Proving Temple's hypothesis for ¹A₁, ³B₂ and ¹B₂ in He₂H³⁺ (isosceles triangle with apex angle 75°, R = 1.25 bohr)

Two electrons move in the continuum around fixed nuclei: He(1) and He(2) are each a distance R from H, at an angle of 75°, where R = 1.25. In atomic units Ĥ = h₁ + h₂ + 1/r₁₂, with h = −∇²/2 − 2/r_He(1) − 1/r_H − 2/r_He(2). Energies omit the nuclear repulsion, 2·2/1.25 + 4/1.522 ≈ 5.828. The point group is C2v, with He(1) at (0, 0.76, −0.20), H at (0, 0, 0.79) and He(2) at (0, −0.76, −0.20). In each of the sectors ¹A₁ (totally symmetric), ³B₂ (transforming like y) and ¹B₂, the levels are E₀ ≤ E₁ ≤ …, with each multiplet counted once. How much repulsion must a bound on E₁ keep for Temple's inequality to bound E₀?

Bounds are rounded outwards (lower ones and ρ down, upper ones up). Gaps and widths come from the printed numbers, and the gaps are rounded up.

For a normalized ψ of K symmetrized correlated Gaussians, λ = ⟨Ĥ⟩ is an upper bound and r = (Ĥ − λ)ψ is the residual. If λ < ρ ≤ E₁, then (Ĥ − E₀)(Ĥ − ρ) ≥ 0, which gives Temple's E₀ ≥ λ − ‖r‖²/(ρ − λ). Even with half its kinetic energy, h is certified to stay above −6.6. So with T the electrons' kinetic energy and any s > 0, Ĥ + c ≥ (T + s)/2 for c = 13.2 + s/2. Dividing the product by Ĥ + c discounts the residual's short wavelengths, and gives the weighted bound E₀ ≥ λ − μ(ρ + c)/(ρ − λ) for a certified μ ≥ 2⟨r|(T + s)⁻¹|r⟩. Both norms are rounded up far enough to cover the rounding of λ.

The states of h below −0.63 are counted by the eigenvalues above 1 of its Birman–Schwinger kernel. Expanding that in 1950 Sturmians, with a bound on the rest, shows that eigenvalue number 30 is at most 0.954, so there are only 29: 12×a₁ + 7×b₂ + 7×b₁ + 3×a₂. Gaussian orbitals |i⟩ approximate those, and 3×a₁ + 2×b₂ + a₂ + 2×b₁ more, marked °, allow for correlation. Bounds on their residuals prove h ≥ Σ eᵢ|i⟩⟨i| − 0.63(1 − P), where P projects on all 37. These are the main ones used below, with their radius about the centre of charge, their mean inverse distance from each kind of centre (which shows where they sit) and their e:

orbital | √⟨r²⟩ | ⟨1/r_He(1)⟩ | ⟨1/r_H⟩ | e
1a₁ | 0.942 | 1.35 | 1.00 | −4.537
1b₂ | 1.14 | 1.46 | 0.77 | −3.560
2a₁ | 1.39 | 0.80 | 1.30 | −2.568
3a₁ | 2.3 | 0.58 | 0.54 | −1.765
2b₂ | 2.3 | 0.58 | 0.58 | −1.481
3b₂ | 2.6 | 0.53 | 0.43 | −1.371
6a₁ | 3.1 | 0.40 | 0.51 | −1.187
5b₂ | 4.1 | 0.32 | 0.32 | −0.809
9b₂° | 2.6 | 1.16 | 0.59 | −0.136

Without repulsion a configuration has its bare energy, the sum of its e. A state with an electron outside P is only known to lie above −4.537 − 0.63 = −5.167, a ceiling on every bound from these orbitals. Bazley's projection restores part of the repulsion: by Cauchy–Schwarz, 1/r₁₂ is at least the operator that is (Q r₁₂ Q)⁻¹ on a set Q of configurations and 0 elsewhere, so that replacement lowers every level. A bound is set either by an eigenvalue of the matrix inside Q or by something left outside. Q starts from the lowest two configurations. Each later step adds the lowest one outside if that holds the bound down, and otherwise the one that gains most at that step. The first few give a certificate: with their bare energies D on a diagonal and a rounded matrix M ≥ Q r₁₂ Q, completing squares in D + M⁻¹ − x leaves as many negative ones as there are eigenvalues below x. That is done with the exact M⁻¹ and shown rounded, without terms under 0.0005, and rounding M and x can leave it a little below the table's row for the same configurations. The conclusions use each table's last row, and not these short certificates. Each table also shows how far below λ the two bounds on E₀ fall with that ρ, rounded up.

¹A₁ has 15·16/2 (a₁⊗a₁) + 9·10/2 (b₂⊗b₂) + 9·10/2 (b₁⊗b₁) + 4·5/2 (a₂⊗a₂) = 220 configurations. With K = 256 (71 s), λ = −8.09341985, ‖r‖² = 0.0682, s = 2, c = 14.2 and μ = 1.87×10⁻⁶.

added to Q | its bare energy | ρ set by | ρ | ρ − λ | Temple gap | weighted gap
nothing |  | (1b₂)² | −7.120 | 0.97341985 | 0.0701 | 0.00001361
(1a₁)² | −4.537 − 4.537 = −9.074 | (1b₂)² | −7.120 | 0.97341985 | 0.0701 | 0.00001361
(1b₂)² | −3.560 − 3.560 = −7.120 | 1a₁ 2a₁ | −7.105 | 0.98841985 | 0.0690 | 0.00001343
1a₁ 2a₁ | −4.537 − 2.568 = −7.105 | Q's matrix | −6.445 | 1.64841985 | 0.0414 | 0.00000880
1a₁ 6a₁ | −4.537 − 1.187 = −5.724 | Q's matrix | −6.436 | 1.65741985 | 0.0412 | 0.00000876
1b₂ 3b₂ | −3.560 − 1.371 = −4.931 | Q's matrix | −6.428 | 1.66541985 | 0.0410 | 0.00000873
(2a₁)² | −2.568 − 2.568 = −5.136 | Q's matrix | −6.422 | 1.67141985 | 0.0409 | 0.00000871
all 220 |  | Q's matrix | −6.378 | 1.71541985 | 0.0398 | 0.00000853

Dropping the repulsion already gives ρ > λ. For the first three, with x = −6.446:

rows of M | rows of M⁻¹, to four decimals | diagonal of D + M⁻¹ − x
1.214  −0.329  −0.022 | 0.8797  0.2045  0.0306 | −1.7483
−0.329  1.433  −0.119 | 0.2045  0.7503  0.0658 | 0.0763
−0.022  −0.119  1.426 | 0.0306  0.0658  0.7072 | 0.0482

The quadratic form is about −1.748(v₁ − 0.117v₂ − 0.018v₃)² + 0.100(v₂ + 0.692v₃)² + 0.0008v₃². Outside Q nothing is below 1a₁ 3a₁ at −6.302, so E₁ ≥ −6.446, against the table's −6.445.

³B₂ has 15·9 (a₁⊗b₂) + 9·4 (b₁⊗a₂) = 171 configurations. With K = 256 (67 s), λ = −7.43717526, ‖r‖² = 0.0709, s = 2, c = 14.2 and μ = 1.40×10⁻⁶.

added to Q | its bare energy | ρ set by | ρ | ρ − λ | Temple gap | weighted gap
nothing |  | 1b₂ 2a₁ | −6.128 | 1.30917526 | 0.0542 | 0.00000864
1a₁ 1b₂ | −4.537 − 3.560 = −8.097 | 1b₂ 2a₁ | −6.128 | 1.30917526 | 0.0542 | 0.00000864
1b₂ 2a₁ | −3.560 − 2.568 = −6.128 | 1a₁ 2b₂ | −6.018 | 1.41917526 | 0.0500 | 0.00000808
1a₁ 2b₂ | −4.537 − 1.481 = −6.018 | 1a₁ 3b₂ | −5.908 | 1.52917526 | 0.0464 | 0.00000760
1a₁ 3b₂ | −4.537 − 1.371 = −5.908 | Q's matrix | −5.606 | 1.83117526 | 0.0388 | 0.00000658
1a₁ 5b₂ | −4.537 − 0.809 = −5.346 | Q's matrix | −5.602 | 1.83517526 | 0.0387 | 0.00000656
1a₁ 9b₂° | −4.537 − 0.136 = −4.673 | Q's matrix | −5.599 | 1.83817526 | 0.0386 | 0.00000656
all 171 |  | Q's matrix | −5.576 | 1.86117526 | 0.0381 | 0.00000649

Dropping the repulsion already gives ρ > λ. For the first three, with x = −5.602:

rows of M | rows of M⁻¹, to four decimals | diagonal of D + M⁻¹ − x
1.672  −0.038  −0.136 | 0.6013  0.0151  0.0354 | −1.8937
−0.038  1.738  −0.095 | 0.0151  0.5770  0.0242 | 0.0510
−0.136  −0.095  2.349 | 0.0354  0.0242  0.4287 | 0.0127

The quadratic form is about −1.894(v₁ − 0.008v₂ − 0.019v₃)² + 0.0511(v₂ + 0.479v₃)² + 0.0017v₃². Outside Q nothing is below 1a₁ 3b₂ at −5.908, so E₁ ≥ −5.908.

¹B₂ has 15·9 (a₁⊗b₂) + 9·4 (b₁⊗a₂) = 171 configurations. With K = 256 (52 s), λ = −6.8910778, ‖r‖² = 0.0762, s = 2, c = 14.2 and μ = 5.56×10⁻⁶.

added to Q | its bare energy | ρ set by | ρ | ρ − λ | Temple gap | weighted gap
nothing |  | 1b₂ 2a₁ | −6.128 | 0.7630778 | 0.0999 | 0.0000589
1a₁ 1b₂ | −4.537 − 3.560 = −8.097 | 1b₂ 2a₁ | −6.128 | 0.7630778 | 0.0999 | 0.0000589
1b₂ 2a₁ | −3.560 − 2.568 = −6.128 | 1a₁ 2b₂ | −6.018 | 0.8730778 | 0.0873 | 0.0000522
1a₁ 2b₂ | −4.537 − 1.481 = −6.018 | 1a₁ 3b₂ | −5.908 | 0.9830778 | 0.0776 | 0.0000469
1a₁ 3b₂ | −4.537 − 1.371 = −5.908 | Q's matrix | −5.624 | 1.2670778 | 0.0602 | 0.0000377
1a₁ 5b₂ | −4.537 − 0.809 = −5.346 | Q's matrix | −5.621 | 1.2700778 | 0.0600 | 0.0000376
1a₁ 9b₂° | −4.537 − 0.136 = −4.673 | Q's matrix | −5.619 | 1.2720778 | 0.0600 | 0.0000376
all 171 |  | Q's matrix | −5.597 | 1.2940778 | 0.0589 | 0.0000370

Dropping the repulsion already gives ρ > λ. For the first three, with x = −5.624:

rows of M | rows of M⁻¹, to four decimals | diagonal of D + M⁻¹ − x
1.013  −0.130  −0.148 | 1.0095  0.0898  0.0739 | −1.4635
−0.130  1.669  −0.253 | 0.0898  0.6172  0.0728 | 0.1132
−0.148  −0.253  2.328 | 0.0739  0.0728  0.4422 | 0.0482

The quadratic form is about −1.464(v₁ − 0.061v₂ − 0.051v₃)² + 0.119(v₂ + 0.651v₃)² + 0.0015v₃². Outside Q nothing is below 1a₁ 3b₂ at −5.908, so E₁ ≥ −5.908.

Below, E₀ is enclosed by λ and the smallest gap. Separate Ritz calculations bound E₁ from above. The width of E₀'s enclosure is given relative to the ionization energy (the ion's ground energy, from a separate trial function, less this level's upper bound: −4.536 + 8.093 = 3.557 for ¹A₁, −4.536 + 7.437 = 2.901 for ³B₂, −4.536 + 6.891 = 2.355 for ¹B₂).

sector | leading configurations of E₀ → E₁ (uncertified) | E₀ | width | E₁ | E₁ − E₀
¹A₁ | (1a₁)² (96%) → 1a₁ 2a₁ (68%) | [−8.09342838, −8.09341985] | 0.00024% | [−6.378, −6.324] | [1.715, 1.770]
³B₂ | 1a₁ 1b₂ (over 99%) → 1a₁ 2b₂ (78%) | [−7.43718175, −7.43717526] | 0.00022% | [−5.576, −5.565] | [1.861, 1.873]
¹B₂ | 1a₁ 1b₂ (95%) → 1a₁ 2b₂ (67%) | [−6.8911148, −6.8910778] | 0.0016% | [−5.597, −5.583] | [1.294, 1.309]

The second Ritz value of ψ's Gaussians, −5.529 in ³B₂ and −5.529 in ¹B₂, is above E₁ and would be a false ρ. The lowest triplet is ³B₂, as the same methods give ³A₁ ≥ −6.475, ³B₁ ≥ −6.120 and ³A₂ ≥ −5.457.